A particle in a wavy disc with the harmonics 1, 3 and 5

A hard wall follows (ρ cos t, ρ sin t), with ρ = 1 + 0.15 cos t + 0.05 cos 3t + 0.1 cos 5t. Bound the lowest eigenvalue λ of the continuum −∇² inside.

Bounds, including those on the sums u and v, are rounded outwards (lower ones down, upper ones up). Percentages come from the printed bounds.

The area is 1.0175π, so Faber–Krahn gives λ ≥ 5.683. In polar coordinates, these two sums solve −∇²ψ = k²ψ exactly, for k = 2.39 and 2.52:

u = J₀(2.39r) + 0.34 J₁(2.39r) cos θ − 0.05 J₂(2.39r) cos 2θ + 0.37 J₃(2.39r) cos 3θ − 0.91 J₄(2.39r) cos 4θ + 9.6 J₅(2.39r) cos 5θ − 16 J₆(2.39r) cos 6θ + 31 J₇(2.39r) cos 7θ − 190 J₈(2.39r) cos 8θ
v = J₀(2.52r) + 0.45 J₁(2.52r) cos θ − 0.07 J₂(2.52r) cos 2θ + 0.4 J₃(2.52r) cos 3θ − 0.6 J₄(2.52r) cos 4θ + 6.9 J₅(2.52r) cos 5θ − 10 J₆(2.52r) cos 6θ + 19 J₇(2.52r) cos 7θ − 120 J₈(2.52r) cos 8θ

Along the part of the wall that symmetry doesn't repeat, with each term rounded to three decimals and left out if that gives zero:

t | r | u on the wall | v on the wall
0° | 1.300 | −0.294 + 0.101 − 0.024 + 0.121 − 0.133 + 0.478 − 0.220 + 0.099 − 0.122 = 0.006 | −0.339 + 0.104 − 0.034 + 0.142 − 0.102 + 0.427 − 0.181 + 0.085 − 0.114 = −0.012
15° | 1.206 | −0.218 + 0.125 − 0.021 + 0.075 − 0.053 + 0.090 − 0.016 + 0.035 = 0.017 | −0.273 + 0.141 − 0.029 + 0.089 − 0.041 + 0.081 − 0.014 + 0.033 = −0.013
30° | 1.043 | −0.045 + 0.147 − 0.011 + 0.033 − 0.160 + 0.067 − 0.020 + 0.012 = 0.023 | −0.110 + 0.180 − 0.016 + 0.026 − 0.146 + 0.056 − 0.018 + 0.011 = −0.017
45° | 1.000 | 0.008 + 0.126 − 0.051 + 0.058 − 0.108 + 0.013 − 0.017 = 0.029 | −0.058 + 0.157 − 0.062 + 0.045 − 0.099 + 0.011 − 0.016 = −0.022
60° | 1.075 | −0.082 + 0.081 + 0.011 − 0.085 + 0.037 + 0.106 − 0.079 + 0.014 + 0.015 = 0.018 | −0.146 + 0.099 + 0.016 − 0.102 + 0.029 + 0.096 − 0.066 + 0.012 + 0.014 = −0.048
75° | 1.100 | −0.110 + 0.041 + 0.020 − 0.063 − 0.040 + 0.226 − 0.032 + 0.017 = 0.059 | −0.173 + 0.049 + 0.029 − 0.076 − 0.031 + 0.205 − 0.028 + 0.016 = −0.009
90° | 1.000 | 0.008 + 0.021 − 0.058 + 0.053 − 0.017 = 0.007 | −0.058 + 0.031 − 0.045 + 0.044 − 0.016 = −0.044
105° | 0.900 | 0.138 − 0.049 + 0.017 + 0.040 − 0.020 − 0.091 + 0.009 + 0.004 = 0.048 | 0.073 − 0.064 + 0.025 + 0.049 − 0.016 − 0.084 + 0.007 + 0.004 = −0.006
120° | 0.925 | 0.104 − 0.094 + 0.010 + 0.061 + 0.022 − 0.054 − 0.034 − 0.005 + 0.005 = 0.015 | 0.039 − 0.120 + 0.015 + 0.074 + 0.017 − 0.049 − 0.029 − 0.005 + 0.004 = −0.054
135° | 1.000 | 0.008 − 0.126 + 0.051 + 0.058 + 0.108 − 0.013 − 0.017 = 0.069 | −0.058 − 0.157 + 0.062 + 0.045 + 0.099 − 0.011 − 0.016 = −0.036
150° | 0.957 | 0.063 − 0.160 − 0.010 + 0.025 + 0.108 + 0.041 + 0.012 + 0.006 = 0.085 | −0.003 − 0.202 − 0.015 + 0.020 + 0.099 + 0.035 + 0.010 + 0.006 = −0.050
165° | 0.794 | 0.283 − 0.191 − 0.014 − 0.030 − 0.013 − 0.014 + 0.001 + 0.001 = 0.023 | 0.224 − 0.251 − 0.021 − 0.036 − 0.010 − 0.013 + 0.001 + 0.001 = −0.105
180° | 0.700 | 0.414 − 0.196 − 0.014 − 0.030 − 0.016 − 0.029 − 0.007 − 0.002 − 0.001 = 0.119 | 0.361 − 0.261 − 0.021 − 0.038 − 0.013 − 0.027 − 0.006 − 0.001 − 0.001 = −0.007

A fine grid with a bound on the second derivative proves u ≥ 0.0047 and v ≤ −0.0032 on the whole wall. As v(0) = 1, a nodal domain of v lies inside, so λ ≤ 2.52² = 6.3504. If u were negative somewhere inside, that nodal domain would have the level 2.39², and so by Faber–Krahn an area of at least 1.012π. For r ≤ 0.1, |Jₘ(x)| ≤ (x/2)ᵐ/m! gives u ≥ J₀(0.239) − 0.042 > 0. The remaining area 1.0075π is too small. So u is positive, and by Barta λ ≥ 2.39² = 5.7121. Linear programs for the coefficients, which must leave a margin for the gaps in the grid, give:

highest order | lower | upper | gap/upper | time
0 | 3.4 | 11.9 | 71% | 0.2 s
1 | 4.42 | 7.51 | 41% | 0.3 s
2 | 4.69 | 7.22 | 35% | 0.4 s
4 | 4.83 | 6.96 | 31% | 0.6 s
7 | 5.72 | 6.35 | 9.9% | 0.9 s
11 | 5.90 | 6.17 | 4.4% | 1.2 s
17 | 5.95 | 6.13 | 2.9% | 1.9 s

The best lower bound, 5.95, beats Faber–Krahn by 4.7%.